Positive kernels for the spin-½ chain with Heisenberg couplings (1/3)^(r − 1) and short-range Heisenberg bonds

Each site n ∈ ℤ has a spin Sₙ of length ½ (ħ = 1), and

H = Σₙ Σᵣ J(r) Sₙ·Sₙ₊ᵣ + Σₙ [0.5 Sₙ·Sₙ₊₁],

with J(r) = (1/3)^(r − 1) for every r ≥ 1. Bound the ground-state energy per site, e, with no cut-off on the range.

Bounds are rounded outwards (lower ones down, upper ones up), and each term of a lower bound, such as the self-energy, is rounded down. Gaps and percentages come from the printed numbers.

For a block of ℓ adjacent spins with total spin T, let Q(ℓ) = T² ≥ 0. Summed over positions, it holds each pair at distance r < ℓ with weight 2(ℓ − r), and each Sₙ² with weight ℓ. Since J = 1, 1/3, 1/9, 1/27, 1/81, 1/243, … is convex, the numbers a(ℓ) = [J(ℓ − 1) − 2J(ℓ) + J(ℓ + 1)]/2 are positive: a(4) = 2/81, a(5) = 2/243, a(6) = 2/729, a(7) = 2/2187, …. Per site, the sum of a(ℓ)Q(ℓ) over ℓ ≥ 4 is ½G(0) Sₙ² + Σᵣ G(r) Sₙ·Sₙ₊ᵣ, where G equals J for r ≥ 3 and continues inwards along a straight line, G(2) = 5/27, G(1) = 7/27 and G(0) = 1/3. G is called a positive kernel because this operator is nonnegative. Odd blocks have half-integer spin and Q ≥ 3/4, so it is even at least (3/4)[a(5) + a(7) + …] ≥ 0.0069.

Taking that operator out of H leaves J − G = 20/27 at r = 1 and 4/27 at r = 2, the short-range terms, and the self-energy −(1/6) Sₙ² = −1/8. Apart from that constant, this is the sum of the translates of

K = (67/108) (S₁·S₂ + S₂·S₃) + (4/27) S₁·S₃,

and so at least K's lowest level per site. The sectors of K begin at −7/12 for total spin ½ (2 multiplets) and 25/72 ≈ 0.347 for 3/2 (1). So e ≥ −0.5834 − 0.125 + 0.0069 = −0.7015.

A matrix-product state of bond dimension 24, with blocks of over 49 spins bounded piecewise by Cauchy–Schwarz, gives e ≤ −0.619. It has ⟨Q(4)⟩ = 0.76, ⟨Q(5)⟩ = 0.87, ⟨Q(6)⟩ = 0.83, ⟨Q(7)⟩ = 0.92 and ⟨Q(12)⟩ = 0.96. Its Σ a(ℓ)[⟨Q(ℓ)⟩ − min Q(ℓ)] over 4 ≤ ℓ ≤ 49 is 0.0225, which is 27% of the gap from −0.619 down to −0.7015.

Using only blocks with ℓ ≥ 6 gives G(0), …, G(4) ≈ 0.0535, 0.0453, 0.0370, 0.0288, 0.02058, so J − G ≈ 0.9547, 0.2963, 0.0823, 0.0165. Sharing each remaining term unevenly among its copies on five spins gives

K = 0.3 S₁·S₂ + 0.42735 S₂·S₃ + 0.42735 S₃·S₄ + 0.3 S₄·S₅ + 0.15 S₁·S₃ − 0.0037 S₂·S₄ + 0.15 S₃·S₅ + 0.04115 S₁·S₄ + 0.04115 S₂·S₅ + 0.0165 S₁·S₅.

The sectors of K begin at −0.63424 for total spin ½, −0.336 for 3/2 and 0.46245 for 5/2. So e ≥ −0.6343 − 0.0201 (self-energy) + 0.0007 (odd blocks) − 0.0001 (rounding of the couplings) = −0.6538.

Below, couplings that fit in a cluster are bounded by minimizing over density matrices with equal left and right marginals. The longer ones are each set to their least value, −0.75 J(r), or absorbed in a kernel that equals J at those distances. It is the straight line, or an optimized one that may hold any squares of weighted sums of 25 adjacent spins and reweight the odd blocks. A gap is the distance to −0.619 as a fraction of |e| ≈ 0.619.

spins | ΣJ beyond the cluster | bond by bond | gap | straight line | gap | optimized | gap | its time
3 | 0.17 | −0.792 | 28% | −0.7014 | 13% | −0.70001 | 13% | 0.07 s
4 | 0.056 | −0.764 | 23% | −0.7014 | 13% | −0.70001 | 13% | 0.1 s
5 | 0.019 | −0.664 | 7.3% | −0.6535 | 5.6% | −0.6533 | 5.5% | 0.1 s
6 | 0.0062 | −0.661 | 6.8% | −0.6535 | 5.6% | −0.6533 | 5.5% | 0.1 s
7 | 0.0021 | −0.639 | 3.2% | −0.638 | 3.1% | −0.638 | 3.1% | 0.3 s
8 | 0.00069 | −0.639 | 3.2% | −0.638 | 3.1% | −0.638 | 3.1% | 0.2 s
9 | 0.00023 | −0.631 | 1.9% | −0.631 | 1.9% | −0.631 | 1.9% | 0.7 s
10 | 0.000076 | −0.631 | 1.9% | −0.631 | 1.9% | −0.631 | 1.9% | 5 s

Altogether −0.631 ≤ e ≤ −0.619. The lower bound comes from the table's optimized entry for nine spins, by a separate certificate that is not printed. On ten spins the treatment of the far bonds hardly matters. The kernels there, and the uncertified means of Sₙ·Sₙ₊ᵣ, are:

r | J | straight-line G | optimized G | mean with the optimized G | in the trial state
0 | – | 0.000390 | 0.000770 | – | –
1 | 1.0 | 0.000356 | 0.000692 | −0.451 | −0.442
2 | 0.33 | 0.000322 | 0.000637 | 0.179 | 0.169
3 | 0.11 | 0.000288 | 0.000567 | −0.156 | −0.133
4 | 0.037 | 0.000254 | 0.000493 | 0.115 | 0.089
5 | 0.012 | 0.000220 | 0.000417 | −0.125 | −0.078
6 | 0.0041 | 0.000186 | 0.000342 | 0.115 | 0.061
7 | 0.0014 | 0.000152 | 0.000267 | −0.156 | −0.056
8 | 0.00046 | 0.000119 | 0.000194 | 0.179 | 0.046
9 | 0.00015 | 0.000085 | 0.000128 | −0.451 | −0.043